Bounds on the magnetization of the t–J model on a chain with four-rings and four sites per cell at n = 3/4

Spin-½ electrons move on an infinite one-dimensional lattice with sites A, B, C and D in each cell, and the operators c are projected so that no site is doubly occupied. Each cell's bonds, with the far end's cell offset in brackets, are of five types:
  α: A–C
  β: A–D
  γ: B–C
  δ: A–B(1), B–A(1)
  ζ: B–B(1)
Coordination numbers are 4 for A, 5 for B, 2 for C, and 1 for D.

  H = Σ_bonds [−t T_ij + J(S_i·S_j − (1/4) n_i n_j)],

with T_ij = Σ_σ (c†_iσ c_jσ + h.c.), n_i = n_i↑ + n_i↓ and S_i the spin at i. Here t = 1 and J = 2. There are n = 3/4 electrons per site, or 3 per cell. Let m be twice the total Sᶻ per site, and e(m) the lowest energy per site at that m. How large can m be in a ground state, with and without a field term −b m?

Bounds are rounded outwards (lower ones down, upper ones up), the lines' intercepts down and trial values Φ up. Percentages come from the printed numbers, and the percentage of saturation is rounded up.

Lower bounds come from Anderson's argument. In a symmetry-averaged state equivalent terms have equal means, so one cell of H − μ Σ n_i − 2bSᶻ has the same mean as any cluster operator h with the same total coefficient for each type of term. That mean is at least the lowest level of h over all particle numbers. The coefficients are optimized on the sites A0 B0 C0 D0 B1, and then on B0 A1 B1 C1 D1 A2 B2 C2 B3, there with T_ij and S_i·S_j allowed on further pairs, in 7 s a point. Sites are named by position, so B1 is site B of cell 1. Upper bounds are from matrix-product states of bond dimension up to 56. The gap between the two is given relative to the energy 1.172 that the lowest trial state gains over uncorrelated sites, filled at random. These have energy −0.422.

At m = 1/12, with sites numbered from 1 as listed, the coefficients on five sites, at μ = −1.36 and b = 0.94, round to
  h = −T_13 − T_14 − T_23 − 2 T_15 − T_25 + 2 S_1·S_3 + 2 S_1·S_4 + 2 S_2·S_3 + 4 S_1·S_5 + 2 S_2·S_5 − 0.5 n_1 n_3 − 0.5 n_1 n_4 − 0.5 n_2 n_3 − n_1 n_5 − 0.5 n_2 n_5 + 1.36 n_1 + 0.17 n_2 + 1.19 n_5 + 1.36 n_3 + 1.36 n_4 − 1.88 Sᶻ_1 − 0.97 Sᶻ_2 − 0.91 Sᶻ_5 − 1.88 Sᶻ_3 − 1.88 Sᶻ_4.
With 0, 1, 2, … electrons the lowest levels are about 0.00, −2.35, −3.31, −3.891, −3.891, −3.893. The proved minimum gives e ≥ [−3.8929 − 1.36 × 3 + 0.94 × 1/3]/4 ≥ −1.915.

At m = 7/12, the coefficients on five sites, at μ = −1.75 and b = 2.28, round to
  h = −T_13 − T_14 − T_23 − 2 T_15 − T_25 + 2 S_1·S_3 + 2 S_1·S_4 + 2 S_2·S_3 + 4 S_1·S_5 + 2 S_2·S_5 − 0.5 n_1 n_3 − 0.5 n_1 n_4 − 0.5 n_2 n_3 − n_1 n_5 − 0.5 n_2 n_5 + 1.75 n_1 + 0.49 n_2 + 1.26 n_5 + 1.75 n_3 + 1.75 n_4 − 4.56 Sᶻ_1 − 2.07 Sᶻ_2 − 2.49 Sᶻ_5 − 4.56 Sᶻ_3 − 4.56 Sᶻ_4.
The levels are about 0.00, −3.13, −4.29, −4.640, −4.642, −4.646. The proved minimum gives e ≥ [−4.6465 − 1.75 × 3 + 2.28 × 7/3]/4 ≥ −1.145. A separate certificate, not shown, has less rounded coefficients, and its own minimum over all particle numbers gives −1.144.

The table's other lower bounds, including all those on 9 sites, come from separate certificates that are not shown. Unless stated otherwise, what follows uses the better lower bound in each row. Full polarization is m = 3/4. Each certificate holds at every m, as a line of slope b below e(m).
m | lower bound, 5 sites | lower bound, 9 sites | upper bound | gap | the better bound's line
0 | −1.973 | −1.685 | −1.594 | 7.8% | −1.685
1/12 | −1.915 | −1.652 | −1.565 | 7.4% | −1.702 + 0.596m
1/4 | −1.750 | −1.536 | −1.462 | 6.3% | −1.78 + 0.974m
5/12 | −1.486 | −1.311 | −1.238 | 6.2% | −1.952 + 1.538m
1/2 | −1.330 | −1.170 | −1.108 | 5.3% | −2.108 + 1.875m
7/12 | −1.144 | −1.002 | −0.950 | 4.4% | −2.264 + 2.162m
3/4 | −0.735 | −0.593 | −0.561 | 2.7% | –
At full polarization any large enough b will do, so no line is listed.

Without a field, no line may lie above a trial energy at the ground state's m. Here the state with m = 0 reaches −1.594, so m ≤ (−1.594 + 1.702)/0.596 ≤ 0.19. That is 26% of saturation at most. By convexity and spin reversal e(0) is the minimum, so full polarization costs at least −0.593 + 1.594 = 1.001 and at most −0.561 + 1.685 = 1.124 per site. To beat the state with m = 7/12, saturation needs b ≥ (−0.593 + 0.950)/(1/6) ≥ 2.142.

In a field, m minimizes e − bm. A line a + sm and a trial value Φ of e − bm then require a + (s − b)m ≤ Φ.
  At b = 0.4 the state with m = 1/12 reaches −1.598, so m ≤ (−1.598 + 1.952)/(1.538 − 0.4) ≤ 0.32.
  At b = 0.9 the state with m = 1/4 reaches −1.687, so m ≤ (−1.687 + 1.952)/(1.538 − 0.9) ≤ 0.42.
  At b = 1.3 the state with m = 1/4 reaches −1.787, so m ≥ (−1.787 + 1.702)/(0.596 − 1.3) ≥ 0.12 and m ≤ (−1.787 + 2.264)/(2.162 − 1.3) ≤ 0.56.
  At b = 1.7 the state with m = 1/2 reaches −1.958, so m ≥ (−1.958 + 1.780)/(0.974 − 1.7) ≥ 0.24 and m ≤ (−1.958 + 2.264)/(2.162 − 1.7) ≤ 0.67.

Convexity also brackets the field that holds a given m between chords (lower limits under 0.01 are left out):
  m = 1/12: b ≤ (−1.462 + 1.652)/(1/6) ≤ 1.14
  m = 1/4: b ≥ (−1.536 + 1.594)/0.25 ≥ 0.23 and b ≤ (−1.108 + 1.536)/0.25 ≤ 1.72
  m = 5/12: b ≥ (−1.311 + 1.462)/(1/6) ≥ 0.90 and b ≤ (−0.950 + 1.311)/(1/6) ≤ 2.17
  m = 1/2: b ≥ (−1.170 + 1.462)/0.25 ≥ 1.16 and b ≤ (−0.561 + 1.170)/0.25 ≤ 2.44
  m = 7/12: b ≥ (−1.002 + 1.238)/(1/6) ≥ 1.41 and b ≤ (−0.561 + 1.002)/(1/6) ≤ 2.65